Lehmann's bounds on two ¹Σ⁺ levels of BLiH⁷⁺ (line, R = 0.5 bohr)

Two electrons move in the continuum around fixed nuclei: Li, B and H lie on a line in that order, with spacing R, where R = 0.5. In atomic units Ĥ = h₁ + h₂ + 1/r₁₂, with h = −∇²/2 − 3/r_Li − 5/r_B − 1/r_H. Energies omit the nuclear repulsion, 5/0.5 + 15/0.5 + 3/1 = 43. The point group is C∞v, of whose rotations about the z axis only multiples of 45° are used to sort the states. In the sector ¹Σ⁺ (totally symmetric), the levels are E₀ ≤ E₁ ≤ …, with each multiplet counted once. Enclose the lowest few together.

Energy bounds are rounded outwards (lower ones and ρ down, upper ones up), and certified gaps are rounded up. The height above E₀ and its percentage come from the printed bounds.

The states of h below −2 are counted by the eigenvalues above 1 of its Birman–Schwinger kernel. Expanding that in 1950 Sturmians, with a bound on the rest, shows that eigenvalue number 31 is at most 0.932, so there are only 30: 10×σ + 6×π + 3×δ + φ. Gaussian orbitals |i⟩ approximate those, and 4×σ + 2×π more allow for correlation. Bounds on their residuals prove h ≥ Σ eᵢ|i⟩⟨i| − 2(1 − P), where P projects on all 38. These are the main ones used below, with their radius about the centre of charge, their mean inverse distance from each kind of centre (which shows where they sit) and their e:

orbital | √⟨r²⟩ | ⟨1/r_Li⟩ | ⟨1/r_B⟩ | ⟨1/r_H⟩ | e
1σ | 0.342 | 2.32 | 4.94 | 1.82 | −20.702
2σ | 0.597 | 3.24 | 2.23 | 1.49 | −11.568
3σ | 0.963 | 1.11 | 1.76 | 1.68 | −7.450
4σ | 1.2 | 1.28 | 1.10 | 1.30 | −5.096
5σ | 1.4 | 1.11 | 0.98 | 0.78 | −4.644
6σ | 2.0 | 0.62 | 0.83 | 0.78 | −3.631
7σ | 2.4 | 0.65 | 0.59 | 0.66 | −2.750

Without repulsion a configuration has its bare energy, the sum of its e. A state with an electron outside P is only known to lie above −20.702 − 2 = −22.702, a ceiling on every bound from these orbitals. Bazley's projection restores part of the repulsion: by Cauchy–Schwarz, 1/r₁₂ is at least the operator that is (Q r₁₂ Q)⁻¹ on a set Q of configurations and 0 elsewhere, so that replacement lowers every level.

Alone in Q, a configuration is lifted by 1/⟨r₁₂⟩, which is less than its true ⟨1/r₁₂⟩, while the others stay at their bare energies. The lowest few are:

sector | configuration | bare | ⟨r₁₂⟩ | bare + 1/⟨r₁₂⟩ | ⟨1/r₁₂⟩
¹Σ⁺ | (1σ)² | −20.702 − 20.702 = −41.404 | 0.4307 | −39.08 | 3.13
¹Σ⁺ | 1σ 2σ | −20.702 − 11.568 = −32.270 | 0.5758 | −30.53 | 2.36
¹Σ⁺ | 1σ 3σ | −20.702 − 7.450 = −28.152 | 0.9173 | −27.06 | 1.58
¹Σ⁺ | 1σ 4σ | −20.702 − 5.096 = −25.798 | 1.123 | −24.91 | 1.12
¹Σ⁺ | 1σ 5σ | −20.702 − 4.644 = −25.346 | 1.384 | −24.62 | 0.982
¹Σ⁺ | 1σ 6σ | −20.702 − 3.631 = −24.333 | 1.850 | −23.79 | 0.768
¹Σ⁺ | 1σ 7σ | −20.702 − 2.750 = −23.452 | 2.228 | −23.00 | 0.596

That projection supplies a ρ ≤ Eₙ. Take the lowest n Ritz functions ψ of K correlated Gaussians, with upper bounds λ and residuals r = (Ĥ − λ)ψ. If their matrix of (Ĥ − x)(Ĥ − ρ) has k negative eigenvalues, then at least k levels lie between x and ρ, so Eₙ₋ₖ > x. That is Lehmann's bound. Even with half its kinetic energy, h is certified to stay above −34. So with T the electrons' kinetic energy and any s > 0, Ĥ + c ≥ (T + s)/2 for c = 68 + s/2. Dividing the product by Ĥ + c gives a weighted bound, in which (ρ + c)μ takes the place of ‖r‖² when x is near λ, for a certified μ ≥ 2⟨r|(T + s)⁻¹|r⟩. For comparison, "one by one" estimates the gap from applying that to single functions from the top down, each taking as its ρ the better of the result for the level above and Bazley's bound on it.

¹Σ⁺ has 14·15/2 (σ⊗σ) + 8·9/2 (π⊗π) + 3·4/2 (δ⊗δ) + 1·2/2 (φ⊗φ) = 148 configurations. With Q made from the lowest orbitals:

orbitals | size of Q | E₀ ≥ | E₁ ≥ | E₂ ≥
1 | 1 | −39.083 | −32.270 | −28.152
2 | 3 | −39.026 | −30.491 | −28.152
4 | 4 | −39.010 | −30.490 | −28.152
5 | 7 | −38.930 | −30.490 | −26.984
7 | 16 | −38.920 | −30.419 | −26.976
13 | 22 | −38.914 | −30.413 | −26.975
18 | 47 | −38.894 | −30.405 | −26.924
30 | 83 | −38.881 | −30.388 | −26.907
34 | 113 | −38.851 | −30.235 | −26.896
38 | 148 | −38.640 | −30.162 | −26.753

Take n = 2, ρ = −26.753, s = 20 and c = 78. In brackets is each Ritz value's gap to its weighted lower bound, with both rounded outwards:

K | λ₀ | λ₁ | seconds
8 | −38.186 (1.818) | −29.633 (8.745) | 0.3
16 | −38.351 (0.555) | −29.926 (2.670) | 0.7
32 | −38.393 (0.124) | −29.995 (0.651) | 1.5
64 | −38.403 (0.017) | −30.013 (0.092) | 3.7
128 | −38.4051 (0.0018) | −30.015 (0.011) | 11
256 | −38.40523 (0.00020) | −30.0156 (0.0013) | 39

At K = 256, the certified gaps compare with the estimates from the matrix's diagonal alone:

level | ‖r‖²/(ρ − λ) | unweighted gap | μ(ρ + c)/(ρ − λ) | weighted gap | one by one
E₀ | 5.18/11.65223 ≈ 0.44 | 0.45 | 4.38×10⁻⁵·51.247/11.65223 ≈ 0.00019 | 0.00020 | 0.00025
E₁ | 4.39/3.2626 ≈ 1.3 | 1.4 | 7.13×10⁻⁵·51.247/3.2626 ≈ 0.0011 | 0.0013 | 0.0011

level | leading configurations (uncertified) | best enclosure | height above E₀
E₀ | (1σ)² 99% | [−38.40543, −38.40523] | —
E₁ | 1σ 2σ 98% | [−30.0169, −30.0156] | [8.38833, 8.38983] (±0.0089%)